14 spin-polarized electrons on Haldane's sphere at 2l = 25 with V₁ and V₃ repulsion

N = 14 spin-polarized electrons share the 26 orbitals of one Landau level on a sphere, a finite shell with l = 25/2. That is the value 2l = 2 N − 3 of the Moore–Read ν = 1/2 state. With n_m the number of pairs of angular momentum 2l − m (m odd), and Haldane's pseudopotentials V_m as coefficients,
H = n₁ + 0.5 n₃.
Bound the ground-state energy E.

Bounds are rounded outwards (lower ones down, upper ones up), and the certificate's constant down. Gaps come from the printed numbers, and the shares of the excess are rounded to sum to 100%.

The 13 numbers n_m ≥ 0 sum to 91. Spread evenly over the pair states they give 20.02, the mean energy of all 9,657,700 states. The occupations 00111111100000000111111100 of the L_z orbitals give E ≤ 16.44. An unrestricted determinant (0.2 s) gives E ≤ 16.27. The best vector in 194,668 occupation states (28 s) gives E ≤ 15.21. Gaps to the best upper bound are given as shares of the 4.81 gained below that mean.

Minimizing ⟨H⟩ over mean n_m, under conditions that every state obeys, bounds E from below. The rank-k density multipole has the square G_k = 14 + 2 Σ R_k(m) n_m ≥ 0, where the 6j symbol in R_k(m) = 26(−1)^m{25/2 25/2 25−m; 25/2 25/2 k} makes it a polynomial in x = (25 − m)(26 − m)/337.5 − 1: R₁ = x, R₂ = (675 x² + 2 x − 225)/448. The twelve holes form h_m = n_m − (1/13) w_m ≥ 0 pairs in a channel of w_m states, so n₁ ≥ 49/13, n₃ ≥ 45/13, n₅ ≥ 41/13 and so on.
The G_k with k ≤ 2 leave the bound at the trivial 0.
With G₁, …, G₃ alone, the minimum 9.31 has n₁ = 205/22, n₅ ≈ 44.95, n₁₅ ≈ 32.50 and n₁₇ ≈ 4.23, where R₃ ≈ 0.025, −0.340, 0.252, −0.031 and G₁ = G₂ = G₃ = 0. Dually, with rounded multipliers, every V_m ≥ 0.2268 + 0.6334 R₁ + 0.6599 R₂ + 0.3248 R₃, and Σ R_k n_m ≥ −7, so E ≥ 91·0.2268 − 7·1.6181 ≥ 9.31.
With G₁, …, G₄ alone, the minimum 9.78 has n₁ ≈ 9.78, n₅ ≈ 43.21, n₁₃ ≈ 10.87, n₁₅ ≈ 23.96 and n₂₅ ≈ 3.18, where R₄ ≈ −0.277, 0.152, −0.341, −0.431, 1.000 and G₁ = G₂ = G₃ = G₄ = 0. Dually, again with rounded multipliers, every V_m ≥ 0.2502 + 0.6320 R₁ + 0.6814 R₂ + 0.4211 R₃ + 0.1214 R₄, so E ≥ 91·0.2502 − 7·1.8559 ≥ 9.77.
With G₁, …, G₈ alone, the minimum 11.52 has n₁ ≈ 9.01, n₃ ≈ 5.03, n₅ ≈ 34.23, n₉ ≈ 8.99, n₁₁ ≈ 5.83, n₁₅ ≈ 9.01 and n₁₇ ≈ 18.89, where R₈ ≈ −0.284, 0.094, −0.242, 0.048, −0.296, 0.326, 0.092 and G₁ = G₂ = G₃ = G₆ = G₇ = G₈ = 0.
With G₁, …, G₁₀ alone, the minimum 11.71 has n₁ ≈ 9.02, n₃ ≈ 5.40, n₅ ≈ 32.90, n₇ ≈ 1.20, n₉ ≈ 10.50, n₁₃ ≈ 9.28, n₁₅ ≈ 1.17 and n₁₇ ≈ 21.55, where R₉ ≈ −0.179, −0.165, 0.062, 0.154, −0.277, 0.267, −0.164, −0.283 and G₁ = G₂ = G₃ = G₆ = G₇ = G₈ = G₉ = 0.
Each row gives the bound, and the multipole that its minimum violates most, both from unrounded n_m.
conditions | E ≥ | gap | worst multipole | time
G_k, k ≤ 2 | 0.00 | 316% | G₃ = −72 | <1 ms
G_k, k ≤ 3 | 9.31 | 123% | G₇ = −32 | <1 ms
G_k, k ≤ 4 | 9.78 | 113% | G₇ = −41 | 1 ms
G_k, k ≤ 5 | 9.78 | 113% | G₇ = −41 | 1 ms
G_k, k ≤ 6 | 9.78 | 113% | G₇ = −41 | 1 ms
G_k, k ≤ 8 | 11.52 | 77% | G₁₄ = −15 | 2 ms
G_k, k ≤ 10 | 11.71 | 73% | G₁₄ = −23 | 2 ms
G_k, k ≤ 12 | 11.71 | 73% | G₁₄ = −23 | 4 ms
G_k, k ≤ 16 | 12.57 | 55% | G₁₈ = −1.2 | 7 ms
G_k, k ≤ 20 | 12.58 | 55% | all ≥ 0 | 8 ms
all G_k, holes | 12.60 | 54% | all ≥ 0 | 10 ms

A rounded certificate for the full linear program subtracts
0.3467 G₁ + 0.3027 G₂ + 0.1303 G₃ + 0.0438 G₆ + 0.0593 G₇ + 0.024 G₈ + 0.0394 G₁₃ + 0.0766 G₁₄ + 0.0684 G₁₅ + 0.0056 h₁₃ + 0.0193 h₂₁ + 0.0879 h₂₅
from H, leaving the constant −15.2460 and pair energies ≥ 0.3060. So E ≥ 91·0.3060 − 15.2460 ≥ 12.60. The best trial state's excess of 2.61 over that sits, by unrounded values, in G₃ (17%), G₇ (14%), G₁₄ (14%), G₆ (13%), G₂ (12%) and G₁₅ (12%), with the other 18% in smaller terms.

For cubic O, O†O + OO† has no three-body part, so it constrains the n_m too. Its positivity for O = a†a†a† (T1: 33 blocks up to 4×4, 40 ms) gives 14.10 (gap 23%). Adding O = a†a†a (T2: 37 blocks up to 13×13, 0.1 s) gives 14.58 (gap 13%). In all, 14.58 ≤ E ≤ 15.21, with the lower bound from the run with T2, whose own certificate isn't printed.

The mean n_m for m ≤ 19 at each optimum, and the structure factor from all the unrounded n_m (uncertified):
m | x | spread evenly | linear program | + T1, T2 | best trial
1 | 0.78 | 13.72 | 10.77 | 10.24 | 10.20
3 | 0.50 | 12.60 | 3.67 | 8.70 | 10.01
5 | 0.24 | 11.48 | 26.62 | 19.10 | 16.02
7 | 0.01 | 10.36 | 8.14 | 10.40 | 11.63
9 | −0.19 | 9.24 | 10.23 | 9.13 | 9.66
11 | −0.38 | 8.12 | 6.63 | 7.31 | 7.99
13 | −0.54 | 7.00 | 1.92 | 5.67 | 6.13
15 | −0.67 | 5.88 | 7.57 | 6.19 | 5.42
17 | −0.79 | 4.76 | 6.53 | 5.97 | 5.04
19 | −0.88 | 3.64 | 6.18 | 4.00 | 4.05
G_k/14 for k = 1, …, 12, linear program: 0, 0, 0, 1.26, 1.68, 0, 0, 0, 0.48, 1.85, 1.43, 0.65.
+ T1, T2: 0.01, 0.08, 0.18, 0.98, 1.18, 0.45, 0.26, 0.37, 0.61, 1.09, 0.89, 0.57.
Best trial: 0.00, 0.07, 0.25, 1.05, 0.87, 0.53, 0.44, 0.46, 0.65, 0.84, 0.71, 0.57.

Adding ⟨H⟩ ≤ 15.21 and extremizing each quantity proves that every ground state has 8.74 ≤ ⟨n₁⟩ ≤ 11.99, 6.45 ≤ ⟨n₃⟩ ≤ 12.93, 3.48 ≤ ⟨G₄⟩ ≤ 24.62 and G₁ ≤ 2.22. As L(L + 1) = 168.75 G₁, its angular momentum is L ≤ 18, out of a possible 84.